Is Seidl's plan optimal for three particles with a Gaussian repulsion?

On a continuous line, the unit cells from x = 0 to 9 have constant densities ρ = A 0.15, B 0.2, C 0.3, D 0.45, E 0.8, F 0.45, G 0.3, H 0.2, J 0.15. Pairs at distance d repel with w = exp(−d²/9). V is the least mean repulsion of any plan, a joint distribution of the 3 positions with density ρ.

Bounds on V are rounded outwards (lower ones down, upper ones up), and percentages come from the printed numbers. Numbers after “at least” are rounded down, and those after “within” up, as is the constant κ.

With ∫xρ = 13.5 and ∫x²ρ = 72.700, the mean d² of a pair is at most (72.700 − 182.25/3) = 11.95, which would need a fixed centre of mass. As w is falling and convex in d², V ≥ 0.795.

The running totals of ρ are 0.15, 0.35, 0.65, 1.1, 1.9, 2.35, 2.65, 2.85, 3. Seidl's plan puts particles where they reach t, t + 1 and t + 2, for t uniform in (0, 1), moving linearly through
t | positions | repulsion, at the unrounded positions
0 | 0, 3.78, 5.22 | 1.046
0.1 | 0.67, 4, 5.44 | 1.163
0.15 | 1, 4.06, 5.56 | 1.233
0.35 | 2, 4.31, 6 | 1.450
0.65 | 3, 4.69, 7 | 1.450
0.85 | 3.44, 4.94, 8 | 1.233
0.9 | 3.56, 5, 8.33 | 1.163
1 | 3.78, 5.22, 9 | 1.046
Integrating over t gives V ≤ 1.310014. The plan would be optimal if w were convex in d, but w is concave below d ≈ 2.12. The tangent at d = 3.37 stays under w down to 0, and using it on that stretch makes w convex and gives V ≥ 1.192568. The two differ because neighbours come within 1.45.

A plan on cell centres becomes a continuous one, with the same distances, when all particles slide together across their cells. This one gives V ≤ 1.328:
probability | cells | d | repulsion, rounded
0.15 | AEF | 4, 5, 1 | 0.169 + 0.062 + 0.895 = 1.126
0.1 | BEF | 3, 4, 1 | 0.368 + 0.169 + 0.895 = 1.432
0.1 | BFF | 4, 4, 0 | 0.169 + 0.169 + 1.000 = 1.338
0.3 | CEG | 2, 4, 2 | 0.641 + 0.169 + 0.641 = 1.451
0.1 | DDH | 0, 4, 4 | 1.000 + 0.169 + 0.169 = 1.338
0.1 | DEH | 1, 4, 3 | 0.895 + 0.169 + 0.368 = 1.432
0.15 | DEJ | 1, 5, 4 | 0.895 + 0.062 + 0.169 = 1.126

For a lower bound, take any plan and round each coordinate up or down at random, independently and without bias, to a mesh of spacing h. That adds a variance of h²/6 on average, so if w″ ≤ κ the repulsion rises by at most κh²/6 for each pair, or κh²/2 in all. Here w″ peaks at d² = 13.5, and κ = 0.0992 suffices. Whatever the plan, each cell's weight goes equally to its ends, giving node occupations m. So for any potential u on the nodes, the rounded plan costs at least the mesh bound, Σmu + min(repulsion − Σu), minimized over all their configurations. For h = 1, with an optimal u rounded:
x = 0, 1, 2, 3, 4, 5, 6, 7, 8, 9: m = 0.075, 0.175, 0.25, 0.375, 0.625, 0.625, 0.375, 0.25, 0.175, 0.075; u = 0, 0.243, 0.584, 1.056, 1.342, 1.362, 1.115, 0.662, 0.282, 0.039
Rounded down, Σmu is 2.9104 and the minimum is −1.6293, with particles at 2, 5 and 6.

Finer meshes, with upper bounds from sliding plans across cells of side h (the best of which stands for V in gap/V), give
h | nodes | mesh bound | κh²/2, rounded up | V ≥ | V ≤ | gap/V | time
1 | 10 | 1.281 | 0.050 | 1.231 | 1.328 | 7.5% | 0.02 s
1/2 | 19 | 1.2957 | 0.0124 | 1.2833 | 1.3063 | 1.8% | 0.02 s
1/4 | 37 | 1.2987 | 0.0031 | 1.2956 | 1.3016 | 0.46% | 0.03 s
1/8 | 73 | 1.29955 | 0.00078 | 1.29877 | 1.30029 | 0.12% | 0.1 s
1/16 | 145 | 1.29977 | 0.00020 | 1.29957 | 1.29995 | 0.029% | 0.5 s
1/32 | 289 | 1.299825 | 0.000049 | 1.299776 | 1.299873 | 0.0075% | 3 s

In the finest mesh plan, particles can coincide, and the centre of mass has variance 0.49, against 0.67 in Seidl's. A particle's mean distance to its nearest neighbour, by its cell, is (uncertified)
cell | A | B | C | D | E | F | G | H | J
Seidl's plan | 3.44 | 2.69 | 2.00 | 1.51 | 1.67 | 1.51 | 2.00 | 2.69 | 3.44
mesh plan | 3.61 | 3.31 | 2.00 | 0.91 | 1.52 | 0.91 | 2.00 | 3.31 | 3.61

The best of these bounds are 1.299776 ≤ V ≤ 1.299873, so Seidl's plan is too high by at least 0.78%. Changing the range in w = exp(−d²/s), and taking the better of the mesh h = 1/16 and the bounds from Seidl's plan:
s | V ≥ | V ≤ | Seidl's plan | which is
1 | 0.08276 | 0.08277 | 0.08277 | optimal, as the tangent at d = 1.13 leaves w unchanged at all its distances
4 | 0.70659 | 0.70703 | 0.70703 | within 0.063%, but not proved optimal
25 | 2.0467 | 2.0471 | 2.1007 | too high by at least 2.6%
81 | 2.6238 | 2.6240 | 2.6644 | too high by at least 1.5%